Exact dimer ground states of a spin-½ chain with two dimers per cell

Each cell n ∈ ℤ has spins aₙ, bₙ, cₙ and dₙ of length ½ (ħ = 1), in that order. With Tₙ = aₙ + bₙ and Uₙ = cₙ + dₙ,

H = D + λV, D = Σₙ [0.5 Tₙ² + Uₙ²], V = Σₙ [cₙ·Tₙ₊₁ − aₙ·Uₙ + bₙ·Uₙ − aₙ₊₁·Uₙ].

Singlets on these dimers have energy 0. Bracket the range −λ₋ ≤ λ ≤ λ₊ in which no state is lower.

Bounds are rounded outwards (lower ones down, upper ones up), but values after ≈ are rounded to the nearest. Percentages come from the printed bounds.

If C is a spin, or a sum of spins, outside a dimer of total spin T, and has length at most ℓ, then −r T²/2 ≤ C·T ≤ ℓ T²/2, with r = 1 for ℓ = ½ and ℓ + 1 otherwise, the triplet being the worst case. H ≥ 0 as long as each dimer's term in D pays for its terms in λV.

For λ > 0, the terms of V, grouped by dimer, obey cₙ₋₁·Tₙ ≥ −Tₙ²/2 and bₙ·Uₙ − (aₙ + aₙ₊₁)·Uₙ ≥ −(1 + 1) Uₙ²/2, so λ₊ ≥ 1. H is also the sum of the translates of

0.5 T₂² + 0.34 U₁² + 0.66 U₂² + λ[c₁·T₂ − a₂·U₂ + b₂·U₂ − a₂·U₁],

which on c₁…d₂ first turns negative at |λ| = 2.5386 for total spin 0, 1.1662 for 1 and 1.2634 for 2 (and no sooner for any other), so λ₊ ≥ 1.166.

Any state with ⟨λV⟩ < 0 wins once |λ| > ⟨D⟩/|⟨V⟩|. Trial states that gained little or nothing are left out. As a product state that repeats every two cells, couple a₁ + d₁ (spin 1) with b₁ to total spin ½, pointing up, so that, for example, ⟨a₁·b₁⟩ = −1/2, ⟨aᶻ₁⟩ = 1/3 and ⟨bᶻ₁⟩ = −1/6; likewise c₁ + a₂ with b₂, pointing up; couple c₂ with d₂ to a singlet, so that ⟨c₂·d₂⟩ = −3/4. Per cell this has ⟨D⟩ = 10/9 and ⟨V⟩ = −55/72, so λ₊ ≤ 16/11 ≈ 1.4545. The best state of a finite run, with singlets elsewhere, gives λ₊ ≤ 1.2756 on a₁…b₂ (total spin 1), 1.2483 on c₁…b₃ (1), 1.2421 on a₁…b₃ (1) and 1.2417 on c₁…b₄ (1). The shares printed above for c₁…d₂ are rounded, so its optimized bound below is higher. Sharing each term among its copies in a cluster, equally or optimally, gives these lower bounds on λ₊:

best cluster tried of each length | equal shares | optimized | short of 1.2417 by | time
c₁…d₂ | 0.960 | 1.170 | 5.8% | 0.04 s
c₁…a₃ | 0.829 | 1.174 | 5.5% | 0.05 s
a₁…d₂ | 0.846 | 1.195 | 3.8% | 0.08 s
a₁…a₃ | 0.915 | 1.198 | 3.5% | 0.1 s
c₁…d₃ | 0.947 | 1.213 | 2.3% | 0.4 s
c₁…a₄ | 0.985 | 1.214 | 2.2% | 0.7 s
a₁…d₃ | 0.992 | 1.220 | 1.7% | 4 s

So 1.22 ≤ λ₊ ≤ 1.2417. The lower bound comes from the row a₁…d₃, and the upper from the finite run c₁…b₄, by separate certificates that are not printed.

For λ < 0, the terms of −V, grouped by dimer, obey −cₙ₋₁·Tₙ ≥ −(1/2) Tₙ²/2 and (aₙ + aₙ₊₁)·Uₙ − bₙ·Uₙ ≥ −(2 + 1/2) Uₙ²/2, so λ₋ ≥ 4/5. H is also the sum of the translates of

0.5 T₂² + 0.34 U₁² + 0.66 U₂² + λ[c₁·T₂ − a₂·U₂ + b₂·U₂ − a₂·U₁],

which on c₁…d₂ first turns negative at |λ| = 2.5386 for total spin 0, 1.1662 for 1 and 1.2634 for 2 (and no sooner for any other), so λ₋ ≥ 1.166.

As a product state that repeats every two cells, couple b₁ + c₁ (spin 1) with a₁ to total spin ½, pointing up, so that, for example, ⟨a₁·b₁⟩ = −1/2, ⟨bᶻ₁⟩ = 1/3 and ⟨aᶻ₁⟩ = −1/6; likewise d₁ + b₂ with a₂, pointing up; couple c₂ with d₂ to a singlet, so that ⟨c₂·d₂⟩ = −3/4. Per cell this has ⟨D⟩ = 10/9 and ⟨V⟩ = 55/72, so λ₋ ≤ 16/11 ≈ 1.4545. Finite runs give λ₋ ≤ 1.2756 on a₁…b₂ (total spin 1), 1.2483 on c₁…b₃ (1), 1.2421 on a₁…b₃ (1) and 1.2417 on c₁…b₄ (1). The shares printed above for c₁…d₂ are rounded, so its optimized bound below is higher. Clusters give these lower bounds on λ₋:

best cluster tried of each length | equal shares | optimized | short of 1.2417 by | time
c₁…d₂ | 0.960 | 1.170 | 5.8% | 0.06 s
b₁…d₂ | 1.141 | 1.179 | 5.0% | 0.06 s
a₁…d₂ | 0.846 | 1.195 | 3.8% | 0.08 s
a₁…a₃ | 0.977 | 1.196 | 3.7% | 0.1 s
c₁…d₃ | 0.947 | 1.213 | 2.3% | 0.4 s
b₁…d₃ | 1.020 | 1.215 | 2.2% | 0.9 s
a₁…d₃ | 0.992 | 1.219 | 1.8% | 5 s

So 1.219 ≤ λ₋ ≤ 1.2417. The lower bound comes from the row a₁…d₃, and the upper from the finite run c₁…b₄, by separate certificates that are not printed.